Delsarte–Yudin and Cohn–Woo three-point bounds for 18 axes on ℝP³ with the frame potential (1 − r²)⁴

N = 18 undirected axes in ℝ⁴ act as classical particles. Two at an angle θ have the distance r = sin θ. (As unit quaternions they are orientations of a rigid body, and θ is half the rotation angle.) The energy E sums (1 − r²)⁴ over all 153 pairs, and E₀ is its minimum.

Bounds are rounded outwards (lower ones down, upper ones up). The percentages that pairs and triples leave or close come from the printed bounds, and shares of the slack are rounded so that they add up.

With t = cos²θ, a pair has f(t) = t⁴. The zonal polynomials of ℝP³ are P₁ = (4t − 1)/3, P₂ = (16t² − 12t + 1)/5, P₃ = (64t³ − 80t² + 24t − 1)/7, P₄ = (256t⁴ − 448t³ + 240t² − 40t + 1)/9, … By the addition theorem, each structure factor S_k = 1 + (1/9) Σ_pairs P_k(t) is a sum of squares. For h = Σ c_k P_k,
E = 162 c₀ − 9 h(1) + Σ_pairs (f − h) + 9 Σ_(k≥1) c_k S_k,
so E₀ ≥ 162 c₀ − 9 h(1) if h ≤ f and c₁, c₂, … ≥ 0.

Where should h touch f? The uniform moments are ⟨t^j⟩ = 1/4, 1/8, 5/64, … If S₁ to S_m vanished, a particle's 17 partners would have Σ t^j = 18⟨t^j⟩ − 1 = 7/2, 5/4, 13/32, … up to j = m. Rule m, the Gauss or Radau quadrature for these sums, puts w partners at each root t of a polynomial. As f's derivatives are nonnegative, its Hermite interpolant there is an h ≤ f. Each has c_k ≥ 0, and proves E₀ ≥ 9 Σ w f. The last column is the rule's own 1 + Σ w P_(m+1)(t), which no real configuration can make negative. All entries are calculated from the unrounded t and w.
m | polynomial | t (w) | f(t) | lower bound | S_(m+1)
1 | 34t − 7 | 7/34 (17) | 0.001797 | 0.27 | −1.7
2 | t(14t − 5) | 0 (7.2), 5/14 (9.8) | 0, 0.01627 | 1.434 | 0.37
At m = 3, 64t² − 18t − 1 has a root outside (0, 1). Rule 2 has S₄ = 3.0, S₅ = −0.46, S₆ = 1.1, S₇ = 1.3, S₈ = 1.3. Imposing S_k ≥ 0 up to k = 14 gives 1.499.

For an explicit h of degree 2, round the nodes to 0, 0.35, 0.35 (doubled where h is tangent). Calculated unrounded and shown to 5 decimals, f's divided differences are
order 0: 0, 0.01501, 0.01501
order 1: 0.04288, 0.1715
order 2: 0.3675
h = 0.04288t + 0.3675t(t − 0.35)
= −0.08575t + 0.3675t²
= 0.0245 + 0.14241 P₁ + 0.11484 P₂.
Here f − h = t(t − 0.35)² f⁽³⁾(ξ)/6 ≥ 0, h(1) = 0.28175 and E₀ ≥ 1.43.

Could real particles follow rule 2? Call its shells A, B. The polynomials ℓ_a = Σ ℓ_ak P_k that are 1 on shell a and 0 on the others are 0.3 − 2.1 P₁, 0.7 + 2.1 P₁. Sums of their products would be uniform averages, so a pair in shell c, at t, would carry 18 Σ ℓ_ak ℓ_bk P_k(t)/n_k − ℓ_a(1)δ_bc − ℓ_b(1)δ_ac triangles with the other sides a and b, where n_k = 1, 9 counts harmonics. The table uses the unrounded t and ℓ.
ab on c | Gram determinant (best signs) | count
AA on A | 1 | 2.28
AB on A | 0.643 | 3.92
BB on A | 0.286 | 5.88
AA on B | 0.643 | 2.88
AB on B | 0.286 | 4.32
BB on B | 0.355 | 4.48
The counts aren't all integers.

For three distinct particles x, y, z let u = x·y, v = x·z, p = y·z − uv and q = (1 − u²)(1 − v²). The zonal polynomials of the azimuths about x become Q₀ = 1, Q₁ = p, Q₂ = (3p² − q)/2, Q₃ = (5p³ − 3pq)/2, Q₄ = (35p⁴ − 30p²q + 3q²)/8, Q₅ = (63p⁵ − 70p³q + 15pq²)/8, … Averaged over triples, for i, j of the parity of k, M_k[i, j] = 16⟨u^i v^j Q_k⟩ + ⟨u^(i+j) (1 − u²)^k⟩ is positive semidefinite, by the same addition theorem, and the Gram determinant requires q ≥ p². A semidefinite program adds this up to total degree D, and interval arithmetic verifies its bound.
D | moments | nearest shells t (w) with w > 0.06, uncertified | lower bound | seconds
8 | 14 | 0.01 (7.6), 0.37 (9.4) | no gain | 0.2
12 | 33 | 0.003 (4.5), 0.02 (3.2), 0.37 (9.3) | 1.509 | 0.2
16 | 63 | 0.003 (4.6), 0.04 (3.4), 0.37 (9.1) | 1.555 | 0.7
20 | 107 | 0.003 (4.1), 0.04 (3.9), 0.37 (8.9) | 1.5654 | 2.7
24 | 168 | 0.02 (7.7), 0.11 (0.4), 0.37 (8.9) | 1.5683 | 30

The best of 1000 numerical descents has, numerically, the same distances around every particle. Its pairs lie at t = 0 (×45), 0.024 (×18), 1/4 (×36), 0.399 (×36), 0.428 (×18), where f = 0, 3.222×10⁻⁷, 0.003906, 0.02534, 0.03361 (at the unrounded t). Its verified energy gives 1.5683 ≤ E₀ ≤ 1.6581. Pairs alone leave 9.6% of the upper bound. Triples close 0% of that at D = 8, 6.3% at D = 12, 35.2% at D = 16, 41.7% at D = 20 and 43.6% at D = 24, leaving 5.4%.

At D = 16 the gain over pairs (uncertified) falls to 86% without q ≥ p², 28% without M₁, 44% without M₂, 16% without M₃, 58% without M₄ and 66% without M₅. It stays above 95% without M₀. These tests don't cover the other constraints. At D = 24, S₁ to S₆ are 0.00056, 0.013, 0.50, 2.5, 0.23, 0.54 in the relaxed optimum and 0, 0.015, 0.56, 2.5, 0.051, 1.1 in the trial. On the trial, the certificate's slack comes from M₄ (32%), penalized triangles (22%), M₅ (14%), M₆ (12%), M₂ (11%) and smaller terms (9%).